An electron in an island with two mirror planes and 9 facets

In nm, the crystal is cut out by z ≥ 0, x ≤ 2, y ≤ 2, y + z ≤ 3 and y + 2z ≤ 5, with their images under sign changes of x and y. Bound the lowest eigenvalue λ of the continuum −∇² with hard walls, and the confinement energy 38.1λ/m meV for an effective mass of m = 0.067 electron masses.

Bounds are rounded outwards (lower ones down, upper ones up). Gaps, percentages and energies in meV come from the printed bounds.

facet | copies | corners | area | distance from (0, 0, 1) | copies×area/distance
z = 0 | 1 | (−2, −2, 0), (2, −2, 0), (2, 2, 0), (−2, 2, 0) | 16 | 1 | 16
x = 2 | 2 | (2, −2, 1), (2, −2, 0), (2, 2, 0), (2, 2, 1), (2, 1, 2), (2, 0, 5/2), (2, −1, 2) | 15/2 | 2 | 15/2
y = 2 | 2 | (−2, 2, 0), (−2, 2, 1), (2, 2, 1), (2, 2, 0) | 4 | 2 | 4
y + z = 3 | 2 | (−2, 2, 1), (−2, 1, 2), (2, 1, 2), (2, 2, 1) | 4√2 | √2 | 8
y + 2z = 5 | 2 | (−2, 0, 5/2), (2, 0, 5/2), (2, 1, 2), (−2, 1, 2) | 2√5 | 3√5/5 | 20/3

The volume is 16/3 + 10 + 16/3 + 16/3 + 4 = 30, and a ball of that volume has a lower level (Faber–Krahn), so λ ≥ 2.656. A trial state that is constant on scaled copies of the surface gives λ ≤ π²Σ(area/distance)/(3×volume) ≈ π²×42.167/(3×30.000), at most 4.625.

The section at height z has the area S = 16 for 0 ≤ z ≤ 1, 24 − 8z for 1 ≤ z ≤ 2 and 40 − 16z for 2 ≤ z ≤ 5/2. By Faber–Krahn in the plane it costs at least V = (2.4048255…)²π/S, so the lowest level of −f″ + Vf is a lower bound. With each slab's least V, integrate −f″ + Vf = 2.96f downwards from f(5/2) = 0:

down to z | largest S | V ≥ | −f′/f
2.4 | 1.600 | 11.3 | 10.3
2.3 | 3.200 | 5.67 | 5.22
2.2 | 4.800 | 3.78 | 3.49
2.1 | 6.400 | 2.83 | 2.58
2 | 8.000 | 2.27 | 1.99
1.9 | 8.800 | 2.06 | 1.59
1.8 | 9.600 | 1.89 | 1.28
1.7 | 10.40 | 1.74 | 1.02
1.6 | 11.20 | 1.62 | 0.805
1.5 | 12.00 | 1.51 | 0.610
1.4 | 12.80 | 1.41 | 0.428
1.3 | 13.60 | 1.33 | 0.253
1.2 | 14.40 | 1.26 | 0.080
1.1 | 15.20 | 1.19 | −0.097
1 | 16.00 | 1.13 | −0.284
0.9 | 16.00 | 1.13 | −0.482
0.8 | 16.00 | 1.13 | −0.700
0.7 | 16.00 | 1.13 | −0.951
0.6 | 16.00 | 1.13 | −1.26
0.5 | 16.00 | 1.13 | −1.65
0.4 | 16.00 | 1.13 | −2.20
0.3 | 16.00 | 1.13 | −3.06
0.2 | 16.00 | 1.13 | −4.68
0.1 | 16.00 | 1.13 | −9.19
0 | 16.00 | 1.13 | −124

With no node, λ ≥ 2.96. Among states even under x → −x and y → −y, Liu's Crouzeix–Raviart bound (9810 faces) puts the first two levels above 3.23 and 6.83. Given the second, Lehmann–Goerisch turns each Ritz upper bound into a lower one, here with polynomials on 62 tetrahedra:

degree | functions | lower | upper | gap/upper | time
2 | 76 | 3.48 | 3.63 | 4.1% | 20 ms
3 | 263 | 3.5524 | 3.5559 | 0.098% | 40 ms
4 | 632 | 3.55400 | 3.55452 | 0.015% | 80 ms
6 | 2164 | 3.554269 | 3.554338 | 0.0019% | 0.4 s

With 3.554269 ≤ λ ≤ 3.554338, the energy is 2021.15 to 2021.20 meV, of which Faber–Krahn proves 75% and the slices 83%. The lowest level that is odd under x → −x lies in [5.4040, 5.4053], by the same method, so it is 1051.8 to 1052.7 meV higher. The lowest level that is odd under y → −y lies in [6.2697, 6.2730], by the same method, so it is 1544.1 to 1546.1 meV higher.